A lower bound on the ²S energy of Ge²⁷⁺ from three moments of the distance between electrons

In Ge²⁷⁺, N = 5 electrons move around a fixed nucleus of charge Z = 32. In atomic units their nonrelativistic Hamiltonian is H = Σ h_i + Σ 1/r_ij, with h = −½∇² − Z/r and the second sum over the 10 pairs. We bound E, the lowest energy with total spin S = 1/2, orbital angular momentum L = 0 and even parity, in the continuum and not just in a basis set. H conserves those and the z components of S and L, so we fix them all. States and levels of H always mean those of this sector. Working is shown rounded, but the final bounds have been verified in interval arithmetic from the exact integrals. Bounds on E are rounded outwards, and the windows between them come from the printed numbers. Some other working uses unrounded values, so its last digits may not match, and a number printed as zero may only be small.

Shells and pairs
The levels of h are −Z²/2n², which is −512 for the K shell (1s) and −128 for the L shell (2s and 2p). Call everything orthogonal to them external, or X. There h ≥ −Z²/18 = −56.9. The lowest occupation of the shells is K²L³, with a one-electron energy of −(11/8)Z² = −1408. Its only ²S term comes from the configuration 1s² 2s 2p².

The mean of any function of r₁₂ in a pair state is a combination of the direct and exchange radial integrals F^k and G^k of its k-th Legendre component. For Z = 1 these are:
integral | r₁₂ | 1/r₁₂ | 1/r₁₂²
F⁰(1s,1s) | 35/16 | 5/8 | 2/3
F⁰(1s,2s) | 1007/162 | 17/81 | 0.09007
G⁰(1s,2s) | −896/19683 | 16/729 | 512/10935
F⁰(1s,2p) | 2549/486 | 59/243 | 0.08833
G¹(1s,2p) | −896/2187 | 112/2187 | 256/3645
F⁰(2s,2s) | 2167/256 | 77/512 | 4/105
F⁰(2s,2p) | 2001/256 | 83/512 | 17/420
G¹(2s,2p) | −837/256 | 45/512 | 3/56
F⁰(2p,2p) | 1815/256 | 93/512 | 11/210
F²(2p,2p) | −165/256 | 45/512 | 2/21

They scale as 1/Z, Z and Z². Here are the pair states at Z = 32, with the mean number of pairs that the ²S term has in each.
pair | number | integrals | ⟨r₁₂⟩ | ⟨1/r₁₂⟩ | ⟨1/r₁₂²⟩
1s² ¹S | 1 | F⁰ | 0.06836 | 20.00 | 682.7
1s2s ¹S | 1/2 | F⁰ + G⁰ | 0.1928 | 7.418 | 140.2
1s2s ³S | 3/2 | F⁰ − G⁰ | 0.1957 | 6.014 | 44.28
1s2p ¹P° | 1 | F⁰ + (1/3)G¹ | 0.1596 | 8.316 | 114.4
1s2p ³P° | 3 | F⁰ − (1/3)G¹ | 0.1682 | 7.223 | 66.48
2s² ¹S | 0 | F⁰ | 0.2645 | 4.812 | 39.01
2s2p ¹P° | 1/2 | F⁰ + (1/3)G¹ | 0.2102 | 6.125 | 59.73
2s2p ³P° | 3/2 | F⁰ − (1/3)G¹ | 0.2783 | 4.250 | 23.16
2p² ¹S | 1 | F⁰ + (2/5)F² | 0.2135 | 6.938 | 92.65
2p² ³P | 0 | F⁰ − (1/5)F² | 0.2256 | 5.250 | 34.13
2p² ¹D | 0 | F⁰ + (1/25)F² | 0.2208 | 5.925 | 57.54
The pairs 2s² ¹S and 2p² ¹S have the same symmetry. The element between them, −G¹(2s,2p)/√3, is 0.05899 for r₁₂ and −1.624 for 1/r₁₂.

The upper bound
Summed over the pairs, the repulsion is 20.00 + (1/2)·7.418 + (3/2)·6.014 + 8.316 + 3·7.223 + (1/2)·6.125 + (3/2)·4.250 + 6.938 = 79.1, so the hydrogenic state has the energy −1328.9. With Z − q in place of Z in its orbitals, it has −(11/8)(Z² − q²) + 2.472(Z − q). That is least at q = 0.899, and gives E ≤ −1330.0. Hydrogenic orbitals with the separate charges 31.6 for 1s, 30.6 for 2s and 29.6 for 2p, made orthogonal in order of n, give E ≤ −1330.8.

A first lower bound
Bazley's inequality says that 1/r₁₂ ≥ Π(Π r₁₂ Π)⁻¹Π for any projector Π on pair states. For each pair we may choose Π according to where the other electrons are, since that commutes with everything that acts on the pair. Take Π to project on the KK, KL or LL pair states, whichever makes the number of K electrons 2. The resulting Hamiltonian conserves the occupation of the shells. With two K electrons, each pair within the K and L shells keeps a repulsion of 1/⟨r₁₂⟩. The exception is 2s² ¹S with 2p² ¹S, whose 2 × 2 matrix has to be inverted. That gives them 4.029 and 4.991, with −1.113 between them. All other pairs keep nothing.

In K²L³ the repulsion kept is 14.63 + (1/2)·5.186 + (3/2)·5.111 + 6.264 + 3·5.946 + (1/2)·4.757 + (3/2)·3.593 + 4.991 = 61.8, which gives an energy of −1346.2. In K²L²X, the K and L electrons must have spin 0 or 1. Of such terms, 1s² 2s² with 1s² 2p² ¹S keeps the least repulsion, 14.63 + 5.186 + 3·5.111 + 4.029 = 39.2 in 1s² 2s², likewise 43.7 in 1s² 2p², and −1.1 between them. The lower eigenvalue of that matrix is 38.9. In the same way, each other occupation that occurs in the sector has a floor under its energy.
occupation | one-electron energy ≥ | lowest term | repulsion kept | floor
K²L²X | −1336.9 | 1s² 2s² with 1s² 2p² ¹S | 38.9 | −1298.0
K²LX² | −1265.8 | 1s² 2s ²S | 24.9 | −1240.9
KL⁴ | −1024.0 | – | 0 | −1024.0
KL³X | −952.9 | – | 0 | −952.9
KL²X² | −881.8 | – | 0 | −881.8
L⁵ | −640.0 | – | 0 | −640.0
L⁴X | −568.9 | – | 0 | −568.9
L³X² | −497.8 | – | 0 | −497.8
Of the remaining occupations that symmetry doesn't rule out, K²X³ has the lowest floor, −1180.0.
Every floor is higher, so E ≥ −1346.3.

Spending the spare energy
The other occupations have energy to spare, and we can trade it for more repulsion in the lowest one. Write V = 1/r₁₂, W = Π(Π r₁₂ Π)⁻¹Π and Q = 1 − Π. Bazley's inequality loses Δ = ΠVΠ − W. For any operator Y, expanding (1 − r₁₂Y)†V(1 − r₁₂Y) ≥ 0 gives V ≥ Y + Y† − Y†r₁₂Y. With Y = (1 − τ)W + τVΠ, that is V ≥ ΠVΠ − (1 − τ)²Δ + τ(QVΠ + ΠVQ). The last term takes the pair out of Π, and we remove it by completing a square with any κ > 0:
V ≥ ΠVΠ − (1 − τ)²Δ − τ²σ²/κ − κQ, where σ² = ΠV²Π − (ΠVΠ)².
The best τ is Δκ/(Δκ + σ²), which recovers τΔ. In return, a pair that is outside Π now attracts with strength κ. We use this only where the other electrons' shells are those of K²L³ less a pair in Π, with its own κ and τ for KK, KL and LL pairs, and keep Bazley's inequality elsewhere.

For example, 1s2p ³P° has Δ = 7.223 − 1/0.1682 = 1.28 and σ² = 66.48 − 7.223² = 14.3. For small κ a class of pairs recovers about κΔ²/σ². Summed over the pairs:
pairs | Δ | σ² | Δ²/σ²
KK | 5.37 | 283 | 0.10
KL | 8.35 | 143 | 0.49
LL | 3.62 | 60.6 | 0.22

Each other occupation pays for every pair whose removal leaves the same shells as removing a pair from K²L³. Its spare energy, the height of its floor above −1346.2, has to cover both that payment and the gain in the bound.
occupation | spare energy | payment
K²L²X | 48.3 | 2κ_KL + 2κ_LL
K²LX² | 105.4 | κ_LL
KL⁴ | 322.2 | 4κ_KK + 6κ_KL
KL³X | 393.4 | κ_KK + 3κ_KL
KL²X² | 464.5 | κ_KL
L⁵ | 706.2 | 10κ_KK
L⁴X | 777.4 | 4κ_KK
L³X² | 848.5 | κ_KK

The occupation with the least to spare for each payment is K²L²X. A unit of its spare energy buys at first 0.49/2 = 0.24 from KL pairs or 0.22/2 = 0.11 from LL pairs. It pays nothing for KK pairs, so only the other occupations limit κ_KK. We optimize the prices in several forms, to two digits, and note which occupation has the least left over.
form | κ_KK | κ_KL | κ_LL | least left over | gain
all equal | 10 | 10 | 10 | K²L²X | 5.3
only KK pairs | 70 | 0 | 0 | L⁵ | 3.1
only KK and KL pairs | 48 | 20 | 0 | K²L²X | 7.1
only KK and LL pairs | 70 | 0 | 21 | L⁵ | 5.1
all free | 57 | 14 | 6.3 | K²L²X | 7.5

The proof
KK pairs: σ²/κ is 283/57 = 4.96, so take τ = 0.52 ≈ 5.37/(5.37 + 4.96). The loss is 0.48²·5.37 + 0.52²·4.96 = 2.58.
KL pairs: σ²/κ is 143/14 = 10.2, so take τ = 0.45 ≈ 8.35/(8.35 + 10.2). The loss is 0.55²·8.35 + 0.45²·10.2 = 4.59.
LL pairs: σ²/κ is 60.6/6.3 = 9.63, so take τ = 0.27 ≈ 3.62/(3.62 + 9.63). The loss is 0.73²·3.62 + 0.27²·9.63 = 2.63.
So K²L³ keeps a repulsion of 79.1 − 9.8 = 69.3, for an energy of −1338.7. After paying, the lowest other floors are −1298.0 − 2·14 − 2·6.3 = −1338.6 for K²L²X, −1024.0 − 4·57 − 6·14 = −1336.0 for KL⁴ and −1240.9 − 6.3 = −1247.2 for K²LX².

Result
−1338.8 ≤ E ≤ −1330.8. The window of 8.0 is 10% of the hydrogenic state's repulsion, where Bazley's inequality alone left 15.5.